A lower bound worked in full for trisilane (H₃SiSiH₂SiH₃) with Si2–H4 and Si2–H5 at 2.1 Å, (4e, 4o)

The model geometry is C2v, with these bond lengths in Å: Si1–Si2, Si2–Si3 2.31; Si1–H1, Si1–H2, Si3–H7, Si3–H8 1.47; Si1–H3, Si3–H6 1.46; Si2–H4, Si2–H5 1.47. Angles: Si3–Si2–Si1 116°, H4–Si2–Si1 109°, H3–Si1–Si2 114°, H1–Si1–Si2 112°. Dihedrals: H1–Si1–Si2–Si3 −59°, Si3–Si2–Si1–H3 180°, H4–Si2–Si1–H3 about −57°. From there Si2–H4 and Si2–H5 are set to 2.1 Å, the pieces moving rigidly. H is the Coulomb Hamiltonian of 4 electrons in the 4 natural orbitals of a ¹A₁ CASSCF/6-31G solution, with 23 inner orbitals (10 a₁, 2 a₂, 3 b₁, 8 b₂) kept full.

Orbitals (C2v labels; main atomic weights):
1 (a₁): σ(Si2–H4, Si2–H5); H4/H5 1s 49%, Si2 3p 36%
2 (b₁): σ(Si2–H4, Si2–H5); H4/H5 1s 57%, Si2 3p 42%
3 (a₁): σ*(Si2–H4, Si2–H5); H4/H5 1s 51%, Si2 3p 28%
4 (b₁): σ*(Si2–H4, Si2–H5); Si2 3p 54%, H4/H5 1s 43%

With E_pq = Σ_σ a†_pσ a_qσ, and leaving out the constant energy of the nuclei and inner orbitals, H = Σ h_pq E_pq + ½ Σ (pq|rs)(E_pq E_rs − δ_qr E_ps). The integrals below, rounded to whole millihartrees (mEh), define this finite model, whose lower bounds say nothing about the continuum. Those not related to them by permutation symmetry are zero.
h₁₁ = −1292, h₂₂ = −1245, h₃₃ = −1047, h₄₄ = −966, h₁₃ = −20, h₂₄ = 24
(11|11) = 335, (22|22) = 327, (33|33) = 366, (44|44) = 339, (11|22) = 319, (11|33) = 343, (11|44) = 309, (22|33) = 329, (22|44) = 321, (33|44) = 327
(12|12) = 107, (13|13) = 83, (14|14) = 47, (23|23) = 74, (24|24) = 82, (34|34) = 92
(11|13) = 2, (11|24) = −24, (12|14) = −52, (12|23) = −72, (12|34) = 94, (13|22) = −26, (13|24) = 67, (13|33) = −7, (13|44) = −11, (14|23) = 58, (14|34) = −53, (22|24) = −27, (23|34) = −71, (24|33) = −35, (24|44) = −2

Enclose its lowest singlet energy E by a trial state and a certificate short enough to check.

Energy bounds are rounded outwards (lower ones down, upper ones up), and floors on eigenvalues and the certificate's constant are rounded down. Gaps come from the printed energies.

The determinant Φ with occupations |2200⟩ has E₀ = 2h₁₁ + 2h₂₂ + (11|11) + (22|22) + 4(11|22) − 2(12|12) = −3350. These orthogonal functions have its spin:
E₃₁²Φ/2, with coupling to Φ (13|13) = 83, lies −2h₁₁ + 2h₃₃ − (11|11) + (33|33) − 4(11|22) + 4(22|33) + 2(12|12) − 2(23|23) = 627 above it
E₄₂²Φ/2, with coupling to Φ (24|24) = 82, lies −2h₂₂ + 2h₄₄ − (22|22) + (44|44) − 4(11|22) + 4(11|44) + 2(12|12) − 2(14|14) = 650 above it
E₃₂E₄₁Φ, with squared norm 4 and coupling to Φ −2(13|24) + 4(14|23) = 98
E₃₂²Φ/2, with coupling to Φ (23|23) = 74
On Φ and these, H − E₀ has the lower triangle [0; 83, 627; 82, 0, 650; 98, −322, −322, 2748; 74, 107, 92, 44, 579]. The coefficients 1, −0.15, −0.14, −0.06, −0.07 give E ≤ −3350 − 37.1884/1.0614 ≤ −3385.03. Full CI, which is numerically exact, gives E ≤ −3411.790, so the correlation energy E₀ − E is 61.790 mEh.

On 4 electrons, H is a sum over pairs of K = (h + h′)/3 + v, where h and h′ act on the pair's two electrons and v is their repulsion. A singlet has on average 3 singlet and 3 triplet pairs. Each costs at least K's lowest eigenvalue for its spin (the D condition). The normalized pair 11 has 2×(−1292)/3 + 335 = −526.3, and 12 has (−1292 − 1245)/3 + 319 ± 107. Here are K's blocks, as rounded lower triangles, each with a floor on its eigenvalues that was proved by exact elimination.
Singlet 11, 13, 22, 24, 33, 44: [−526.3; −6.6, −353.7; 107.0, −101.8, −503.0; −73.5, 152.0, −26.9, −334.0; 83.0, −19.3, 74.0, −100.4, −332.0; 47.0, −75.0, 82.0, 8.5, 92.0, −305.0] ≥ −655.9
Singlet 12, 14, 23, 34: [−419.7; −68.0, −396.7; −104.7, 161.0, −361.0; 125.0, −70.7, −98.0, −252.0] ≥ −545.7
Triplet 12, 14, 23, 34: [−633.7; 36.0, −490.7; −39.3, 27.0, −509.0; 9.0, 35.3, −44.0, −436.0] ≥ −656.8
Triplet 13, 24: [−519.7; 36.0, −498.0] ≥ −546.5
So E ≥ −3×655.9 − 3×656.8 = −3938.1, a gap of 852% of the correlation energy.

Holes give the Q condition. The full shell has the Fock elements F₁₁ = −1292 + 335 + 2×319 − 107 + 2×343 − 83 + 2×309 − 47 = 748, F₂₂ = −1245 + 327 + 2×319 − 107 + 2×329 − 74 + 2×321 − 82 = 757, F₃₃ = −1047 + 366 + 2×343 − 83 + 2×329 − 74 + 2×327 − 92 = 1068, F₄₄ = −966 + 339 + 2×309 − 47 + 2×321 − 82 + 2×327 − 92 = 1066 and F₁₃ = 26, and the energy tr(h + F) = −911. Its 4 holes have −F for h and the same repulsion, and form 3 singlet and 3 triplet pairs.
Singlet 11, 13, 22, 24, 33, 44: [−163.7; −9.4, −179.3; 107.0, −101.8, −177.7; −73.5, 152.0, −38.2, −204.7; 83.0, −22.2, 74.0, −100.4, −346.0; 47.0, −75.0, 82.0, −2.8, 92.0, −371.7] ≥ −491.7
Singlet 12, 14, 23, 34: [−75.7; −76.0, −248.7; −106.7, 161.0, −205.3; 125.0, −72.7, −106.0, −292.3] ≥ −394.3
Triplet 12, 14, 23, 34: [−289.7; 28.0, −342.7; −37.3, 27.0, −353.3; 9.0, 33.3, −36.0, −476.3] ≥ −496.7
Triplet 13, 24: [−345.3; 36.0, −368.7] ≥ −394.9
So E ≥ −911 − 3×491.7 − 3×496.7 = −3876.2, a gap of 752%.

Subtracting squares first does better. Let γ_pq = ⟨E_pq⟩ and Γ_pq,rs = Σ_στ ⟨a†_pσ a†_qτ a_sτ a_rσ⟩ = Γ_qp,sr = Γ_rs,pq in a real state, so that ⟨H⟩ = Σ h_pq γ_pq + ½ Σ (pr|qs) Γ_pq,rs. ‖B‖² is ⟨B†B⟩ summed over any spin components, P†_pq = a†_p↑a†_q↓ + a†_q↑a†_p↓ (one term if p = q), and σ_pq = a†_p σ a_q with Pauli's matrices.
s₁ = ‖P†₁₂ − 0.54P†₂₃ − 0.4P†₁₄ + 0.24P†₃₄‖² = 3.0184 − 1.16γ₁₁ − 1.2916γ₂₂ − 0.3492γ₃₃ − 0.2176γ₄₄ + 1.272γ₁₃ + 1.0592γ₂₄ + Γ₁₂,₁₂ + Γ₁₂,₂₁ + 0.16Γ₁₄,₁₄ + 0.16Γ₁₄,₄₁ + 0.2916Γ₂₃,₂₃ + 0.2916Γ₂₃,₃₂ + 0.0576Γ₃₄,₃₄ + 0.0576Γ₃₄,₄₃ − 0.8Γ₁₂,₁₄ − 1.08Γ₁₂,₂₃ − 1.08Γ₁₂,₃₂ + 0.48Γ₁₂,₃₄ − 0.8Γ₁₂,₄₁ + 0.48Γ₁₂,₄₃ + 0.432Γ₁₄,₂₃ + 0.432Γ₁₄,₃₂ − 0.192Γ₁₄,₃₄ − 0.192Γ₁₄,₄₃ − 0.2592Γ₂₃,₃₄ − 0.2592Γ₂₃,₄₃
s₂ = ‖P†₂₂ + 0.88P†₁₁ + 0.28P†₃₃ + 0.21P†₄₄‖² = 1.8969 − 0.7744γ₁₁ − γ₂₂ − 0.0784γ₃₃ − 0.0441γ₄₄ + 0.3872Γ₁₁,₁₁ + 0.5Γ₂₂,₂₂ + 0.0392Γ₃₃,₃₃ + 0.02205Γ₄₄,₄₄ + 0.88Γ₁₁,₂₂ + 0.2464Γ₁₁,₃₃ + 0.1848Γ₁₁,₄₄ + 0.28Γ₂₂,₃₃ + 0.21Γ₂₂,₄₄ + 0.0588Γ₃₃,₄₄
s₃ = ‖P†₂₂ − 0.9P†₁₃ − 0.66P†₂₄ + 0.16P†₄₄‖² = 3.5168 − 0.81γ₁₁ − 1.4356γ₂₂ − 0.81γ₃₃ − 0.4612γ₄₄ + 1.5312γ₂₄ + 0.81Γ₁₃,₁₃ + 0.81Γ₁₃,₃₁ + 0.5Γ₂₂,₂₂ + 0.4356Γ₂₄,₂₄ + 0.4356Γ₂₄,₄₂ + 0.0128Γ₄₄,₄₄ − 1.8Γ₁₃,₂₂ + 1.188Γ₁₃,₂₄ + 1.188Γ₁₃,₄₂ − 0.288Γ₁₃,₄₄ − 1.32Γ₂₂,₂₄ + 0.16Γ₂₂,₄₄ − 0.2112Γ₂₄,₄₄
s₄ = ‖P†₁₁ − 0.74P†₂₄ − 0.62P†₁₃ + 0.23P†₃₃‖² = 2.9169 − 1.3844γ₁₁ − 0.5476γ₂₂ − 0.4373γ₃₃ − 0.5476γ₄₄ + 1.5252γ₁₃ + 0.5Γ₁₁,₁₁ + 0.3844Γ₁₃,₁₃ + 0.3844Γ₁₃,₃₁ + 0.5476Γ₂₄,₂₄ + 0.5476Γ₂₄,₄₂ + 0.02645Γ₃₃,₃₃ − 1.24Γ₁₁,₁₃ − 1.48Γ₁₁,₂₄ + 0.23Γ₁₁,₃₃ + 0.9176Γ₁₃,₂₄ − 0.2852Γ₁₃,₃₃ + 0.9176Γ₁₃,₄₂ − 0.3404Γ₂₄,₃₃
s₅ = ‖E₂₄ + 0.87E₁₃ + 0.3E₃₁ + 0.29E₄₂‖² = 0.09γ₁₁ + 0.0841γ₂₂ + 0.7569γ₃₃ + γ₄₄ + 0.8469Γ₁₃,₃₁ + 1.0841Γ₂₄,₄₂ + 0.522Γ₁₁,₃₃ + 1.1046Γ₁₂,₃₄ + 1.914Γ₁₄,₃₂ + 0.58Γ₂₂,₄₄
s₆ = ‖P†₂₃ + 0.82P†₁₂ + 0.78P†₁₄ + 0.15P†₃₄‖² = 4.6066 − 1.2808γ₁₁ − 1.6724γ₂₂ − 1.0225γ₃₃ − 0.6309γ₄₄ − 1.874γ₁₃ − 1.5792γ₂₄ + 0.6724Γ₁₂,₁₂ + 0.6724Γ₁₂,₂₁ + 0.6084Γ₁₄,₁₄ + 0.6084Γ₁₄,₄₁ + Γ₂₃,₂₃ + Γ₂₃,₃₂ + 0.0225Γ₃₄,₃₄ + 0.0225Γ₃₄,₄₃ + 1.2792Γ₁₂,₁₄ + 1.64Γ₁₂,₂₃ + 1.64Γ₁₂,₃₂ + 0.246Γ₁₂,₃₄ + 1.2792Γ₁₂,₄₁ + 0.246Γ₁₂,₄₃ + 1.56Γ₁₄,₂₃ + 1.56Γ₁₄,₃₂ + 0.234Γ₁₄,₃₄ + 0.234Γ₁₄,₄₃ + 0.3Γ₂₃,₃₄ + 0.3Γ₂₃,₄₃
s₇ = ‖σ₁₂ + 0.61σ₂₁ + 0.59σ₃₄‖² = 1.1163γ₁₁ + 3γ₂₂ + 1.0443γ₄₄ − 2.7442Γ₁₂,₁₂ − 1.3721Γ₁₂,₂₁ − 0.6962Γ₃₄,₃₄ − 0.3481Γ₃₄,₄₃ − 3.66Γ₁₁,₂₂ − 0.7198Γ₁₃,₂₄ − 1.4396Γ₁₃,₄₂ − 1.18Γ₁₄,₂₃ − 2.36Γ₁₄,₃₂
s₈ = ‖σ₁₁ + 0.99σ₂₂‖² = 3γ₁₁ + 2.9403γ₂₂ − 3Γ₁₁,₁₁ − 1.98Γ₁₂,₁₂ − 3.96Γ₁₂,₂₁ − 2.9403Γ₂₂,₂₂

In ⟨H⟩ − 150.1s₁ − 155.5s₂ − 65s₃ − 55s₄ − 16s₅ − 24s₆ − 9.8s₇ − 10.9s₈, these coefficients change:
constant: −3.0184×150.1 − 1.8969×155.5 − 3.5168×65 − 2.9169×55 − 4.6066×24 ≥ −1247.61
γ₁₁: −1292 + 1.16×150.1 + 0.7744×155.5 + 0.81×65 + 1.3844×55 − 0.09×16 + 1.2808×24 − 1.1163×9.8 − 3×10.9 ≈ −883.01
γ₂₂: −1245 + 1.2916×150.1 + 155.5 + 1.4356×65 + 0.5476×55 − 0.0841×16 + 1.6724×24 − 3×9.8 − 2.9403×10.9 ≈ −794.86
γ₃₃: −1047 + 0.3492×150.1 + 0.0784×155.5 + 0.81×65 + 0.4373×55 − 0.7569×16 + 1.0225×24 ≈ −893.26
γ₄₄: −966 + 0.2176×150.1 + 0.0441×155.5 + 0.4612×65 + 0.5476×55 − 16 + 0.6309×24 − 1.0443×9.8 ≈ −877.48
γ₁₃: −40 − 1.272×150.1 − 1.5252×55 + 1.874×24 ≈ −269.84
γ₂₄: 48 − 1.0592×150.1 − 1.5312×65 + 1.5792×24 ≈ −172.61
Γ₁₁,₁₁: 167.5 − 0.3872×155.5 − 0.5×55 + 3×10.9 ≈ 112.49
Γ₁₂,₁₂: 319 − 150.1 − 0.6724×24 + 2.7442×9.8 + 1.98×10.9 ≈ 201.24
Γ₁₂,₂₁: 107 − 150.1 − 0.6724×24 + 1.3721×9.8 + 3.96×10.9 ≈ −2.63
Γ₁₃,₁₃: 343 − 0.81×65 − 0.3844×55 ≈ 269.21
Γ₁₃,₃₁: 83 − 0.81×65 − 0.3844×55 − 0.8469×16 ≈ −4.34
Γ₁₄,₁₄: 309 − 0.16×150.1 − 0.6084×24 ≈ 270.38
Γ₁₄,₄₁: 47 − 0.16×150.1 − 0.6084×24 ≈ 8.38
Γ₂₂,₂₂: 163.5 − 0.5×155.5 − 0.5×65 + 2.9403×10.9 ≈ 85.3
Γ₂₃,₂₃: 329 − 0.2916×150.1 − 24 ≈ 261.23
Γ₂₃,₃₂: 74 − 0.2916×150.1 − 24 ≈ 6.23
Γ₂₄,₂₄: 321 − 0.4356×65 − 0.5476×55 ≈ 262.57
Γ₂₄,₄₂: 82 − 0.4356×65 − 0.5476×55 − 1.0841×16 ≈ 6.22
Γ₃₃,₃₃: 183 − 0.0392×155.5 − 0.02645×55 ≈ 175.45
Γ₃₄,₃₄: 327 − 0.0576×150.1 − 0.0225×24 + 0.6962×9.8 ≈ 324.64
Γ₃₄,₄₃: 92 − 0.0576×150.1 − 0.0225×24 + 0.3481×9.8 ≈ 86.23
Γ₄₄,₄₄: 169.5 − 0.02205×155.5 − 0.0128×65 ≈ 165.24
Γ₁₁,₁₃: 4 + 1.24×55 = 72.2
Γ₁₁,₂₂: 107 − 0.88×155.5 + 3.66×9.8 ≈ 6.03
Γ₁₁,₂₄: −104 + 1.48×55 = −22.6
Γ₁₁,₃₃: 83 − 0.2464×155.5 − 0.23×55 − 0.522×16 ≈ 23.68
Γ₁₁,₄₄: 47 − 0.1848×155.5 ≈ 18.26
Γ₁₂,₁₄: −48 + 0.8×150.1 − 1.2792×24 ≈ 41.38
Γ₁₂,₂₃: −144 + 1.08×150.1 − 1.64×24 ≈ −21.25
Γ₁₂,₃₂: −52 + 1.08×150.1 − 1.64×24 ≈ 70.75
Γ₁₂,₃₄: 134 − 0.48×150.1 − 1.1046×16 − 0.246×24 ≈ 38.37
Γ₁₂,₄₁: −104 + 0.8×150.1 − 1.2792×24 ≈ −14.62
Γ₁₂,₄₃: 116 − 0.48×150.1 − 0.246×24 ≈ 38.05
Γ₁₃,₂₂: −144 + 1.8×65 = −27
Γ₁₃,₂₄: 188 − 1.188×65 − 0.9176×55 + 0.7198×9.8 ≈ 67.37
Γ₁₃,₃₃: −14 + 0.2852×55 ≈ 1.69
Γ₁₃,₄₂: 116 − 1.188×65 − 0.9176×55 + 1.4396×9.8 ≈ 2.42
Γ₁₃,₄₄: −106 + 0.288×65 = −87.28
Γ₁₄,₂₃: 188 − 0.432×150.1 − 1.56×24 + 1.18×9.8 ≈ 97.28
Γ₁₄,₃₂: 134 − 0.432×150.1 − 1.914×16 − 1.56×24 + 2.36×9.8 ≈ 24.22
Γ₁₄,₃₄: −22 + 0.192×150.1 − 0.234×24 ≈ 1.2
Γ₁₄,₄₃: −106 + 0.192×150.1 − 0.234×24 ≈ −82.8
Γ₂₂,₂₄: −54 + 1.32×65 = 31.8
Γ₂₂,₃₃: 74 − 0.28×155.5 = 30.46
Γ₂₂,₄₄: 82 − 0.21×155.5 − 0.16×65 − 0.58×16 ≈ 29.67
Γ₂₃,₃₄: −142 + 0.2592×150.1 − 0.3×24 ≈ −110.29
Γ₂₃,₄₃: −70 + 0.2592×150.1 − 0.3×24 ≈ −38.29
Γ₂₄,₃₃: −142 + 0.3404×55 ≈ −123.28
Γ₂₄,₄₄: −4 + 0.2112×65 ≈ 9.73
Γ₃₃,₄₄: 92 − 0.0588×155.5 ≈ 82.86
Sharing each, unrounded, among its equal moments gives new integrals, and a new K.
Singlet 11, 13, 22, 24, 33, 44: [−363.69; −12.55, −327.23; 6.03, −19.09, −359.31; −15.98, 34.89, −18.20, −288.65; 23.68, −62.41, 30.46, −87.17, −244.61; 18.26, −61.72, 29.67, −33.81, 82.86, −254.51] ≥ −368.58
Singlet 12, 14, 23, 34: [−360.68; −15.39, −308.07; −20.22, 60.75, −295.24; 38.21, −85.77, −103.06, −179.38] ≥ −368.63
Triplet 12, 14, 23, 34: [−355.43; −0.77, −324.83; −1.03, 36.53, −307.71; 0.16, −2.97, −7.23, −351.84] ≥ −355.46
Triplet 13, 24: [−318.54; 32.47, −301.10] ≥ −343.45
So E ≥ −1247.61 − 3×368.63 − 3×355.46 = −3419.88, a gap of 13%, and with the short trial state −3419.88 ≤ E ≤ −3385.03.

What each square buys, with the weights optimized afresh each time:
square | E ≥ with those up to it | E ≥ with all but it
s₁ | −3657 | −3714
s₂ | −3514.4 | −3600.9
s₃ | −3463.2 | −3482.2
s₄ | −3440.4 | −3458.5
s₅ | −3430.8 | −3434.7
s₆ | −3427.3 | −3430.8
s₇ | −3427.1 | −3427.2
s₈ | −3419.3 | −3427.1

A semidefinite program over all squares of aa, a†a† and a†a (DQG) certifies −3412.721 (a gap of 1.5%, in 0.02 s). Adding T1 and T2′, the sums of two squares of cubic operators whose three-electron terms cancel, gives −3411.791 (within 0.002 mEh).